Landau levels with both Rashba and Dresselhaus coupling

An electron in the continuum plane has H = ½π² + 0.4(σ_xπ_y − σ_yπ_x) + 0.3(σ_xπ_x − σ_yπ_y) + 0.25σ_z, with π = p + 0.25(−y, x) for a field B = 0.5, Pauli matrices σ and ħ = m = e = 1. With n the Landau index, the parity (−1)ⁿσ_z is conserved. Enclose E, the second Landau level of parity +1.

Bounds, including intermediate ones, are rounded outwards (lower ones down, upper ones up). Relative gaps come from the printed numbers.

The state (n, σ_z) has energy ½(n + ½) + 0.25σ_z. The Rashba term joins (n, ↑) to (n + 1, ↓), with the squared element 2·0.5·0.4²(n + 1) = 0.16(n + 1). The Dresselhaus term joins (n, ↓) to (n + 1, ↑), with 0.09(n + 1). The sector is a chain with energies aᵢ and bonds bᵢ from i to i + 1:
i | n, spin | aᵢ | bᵢ²
0 | 0, ↑ | 0.5 | 0.16
1 | 1, ↓ | 0.5 | 0.18
2 | 2, ↑ | 1.5 | 0.48
3 | 3, ↓ | 1.5 | 0.36
4 | 4, ↑ | 2.5 | 0.8
5 | 5, ↓ | 2.5 | 0.54
6 | 6, ↑ | 3.5 | 1.12
7 | 7, ↓ | 3.5 | 0.72
8 | 8, ↑ | 4.5 | 1.44
9 | 9, ↓ | 4.5 | 0.9
10 | 10, ↑ | 5.5 | 1.76
11 | 11, ↓ | 5.5 | 1.08

Cutting the chain gives upper bounds. For lower bounds, Cauchy–Schwarz trades each bond b of the tail for shifts −w and −b²/w of its two sites. If the tail then stays above ε, there are at most as many levels below ε as negative pivots dᵢ = aᵢ − ε − bᵢ²/dᵢ₊₁.

Keep 5 sites, with w alternating between 0.49 and 0.23 from b₄ on. Site 5 becomes 2.5 − 0.23 − 0.8/0.49 ≥ 0.637, and site 6 becomes 3.5 − 0.49 − 0.54/0.23 ≥ 0.662. Every two sites these rise by 0.35 and 0.22. At ε = 0.609:
  d₄ = 1.891 − 0.49 ≈ 1.401
  d₃ = 0.891 − 0.36/1.401 ≈ 0.63404
  d₂ = 0.891 − 0.48/0.63404 ≈ 0.13395
  d₁ = −0.109 − 0.18/0.13395 ≈ −1.453
  d₀ = −0.109 + 0.16/1.453 ≈ 0.0011
With one negative pivot, E ≥ 0.609. The plain cut at ε = 0.630 has
  d₄ = 1.87
  d₃ = 0.87 − 0.36/1.87 ≈ 0.6775
  d₂ = 0.87 − 0.48/0.6775 ≈ 0.1615
  d₁ = −0.13 − 0.18/0.1615 ≈ −1.2446
  d₀ = −0.13 + 0.16/1.2446 ≈ −0.0014
With two negative pivots, E ≤ 0.630.

Keep 10 sites, with w alternating between 0.2 and 0.38 from b₉ on. Site 10 becomes 5.5 − 0.38 − 0.9/0.2 ≥ 0.62000000, and site 11 becomes 5.5 − 0.2 − 1.76/0.38 ≥ 0.66842105. Every two sites these rise by 0.10 and 0.16. At ε = 0.61003768:
  d₉ = 3.88996232 − 0.2 ≈ 3.68996
  d₈ = 3.88996232 − 1.44/3.68996 ≈ 3.49971
  d₇ = 2.88996232 − 0.72/3.49971 ≈ 2.684231
  d₆ = 2.88996232 − 1.12/2.684231 ≈ 2.472711
  d₅ = 1.88996232 − 0.54/2.472711 ≈ 1.6715785
  d₄ = 1.88996232 − 0.8/1.6715785 ≈ 1.41137277
  d₃ = 0.88996232 − 0.36/1.41137277 ≈ 0.634891507
  d₂ = 0.88996232 − 0.48/0.634891507 ≈ 0.133927636
  d₁ = −0.11003768 − 0.18/0.133927636 ≈ −1.45404707
  d₀ = −0.11003768 + 0.16/1.45404707 ≈ 0.000000023
With one negative pivot, E ≥ 0.61003768. The plain cut at ε = 0.61003795 has
  d₉ = 3.88996205
  d₈ = 3.88996205 − 1.44/3.88996205 ≈ 3.51977849
  d₇ = 2.88996205 − 0.72/3.51977849 ≈ 2.685403723
  d₆ = 2.88996205 − 1.12/2.685403723 ≈ 2.4728925455
  d₅ = 1.88996205 − 0.54/2.4728925455 ≈ 1.6715942924
  d₄ = 1.88996205 − 0.8/1.6715942924 ≈ 1.4113770227
  d₃ = 0.88996205 − 0.36/1.4113770227 ≈ 0.6348920055
  d₂ = 0.88996205 − 0.48/0.6348920055 ≈ 0.1339279594
  d₁ = −0.11003795 − 0.18/0.1339279594 ≈ −1.45404409
  d₀ = −0.11003795 + 0.16/1.45404409 ≈ −0.000000021
With two negative pivots, E ≤ 0.61003795.

In exact arithmetic, with gaps relative to the cyclotron energy 0.5:
sites | first w | lower | upper | relative gap | seconds
2 | 0.41 | 0.38 | 0.91 | 1.1 | 0.03
3 | 0.82 | 0.58 | 0.80 | 0.44 | 0.04
4 | 0.26 | 0.607 | 0.675 | 0.14 | 0.04
5 | 0.49 | 0.609 | 0.630 | 0.042 | 0.04
6 | 0.22 | 0.6100 | 0.6130 | 0.0060 | 0.04
8 | 0.21 | 0.610036 | 0.610079 | 8.6e-5 | 0.04
10 | 0.2 | 0.61003768 | 0.61003795 | 5.4e-7 | 0.04
12 | 0.2 | 0.61003768877 | 0.61003768970 | 1.9e-9 | 0.04

The eigenstate's weights on sites 0 to 9 are about 0.3385, 0.0256, 0.2570, 0.3061, 0.0553, 0.0158, 0.0014, 2.2e-4, 1.3e-5 and 1.4e-6 (uncertified). They give ⟨σ_z⟩ ≈ 0.304.

The first three levels of each parity:
parity | level | lower | upper
+1 | 1 | 0.01202 | 0.01203
+1 | 2 | 0.61003 | 0.61004
+1 | 3 | 0.94298 | 0.94299
−1 | 1 | −0.11495 | −0.11494
−1 | 2 | 0.38780 | 0.38781
−1 | 3 | 1.03898 | 1.03899
The ground level has parity −1, and the first gap lies between 0.12696 and 0.12698, against 0.5 without spin–orbit coupling.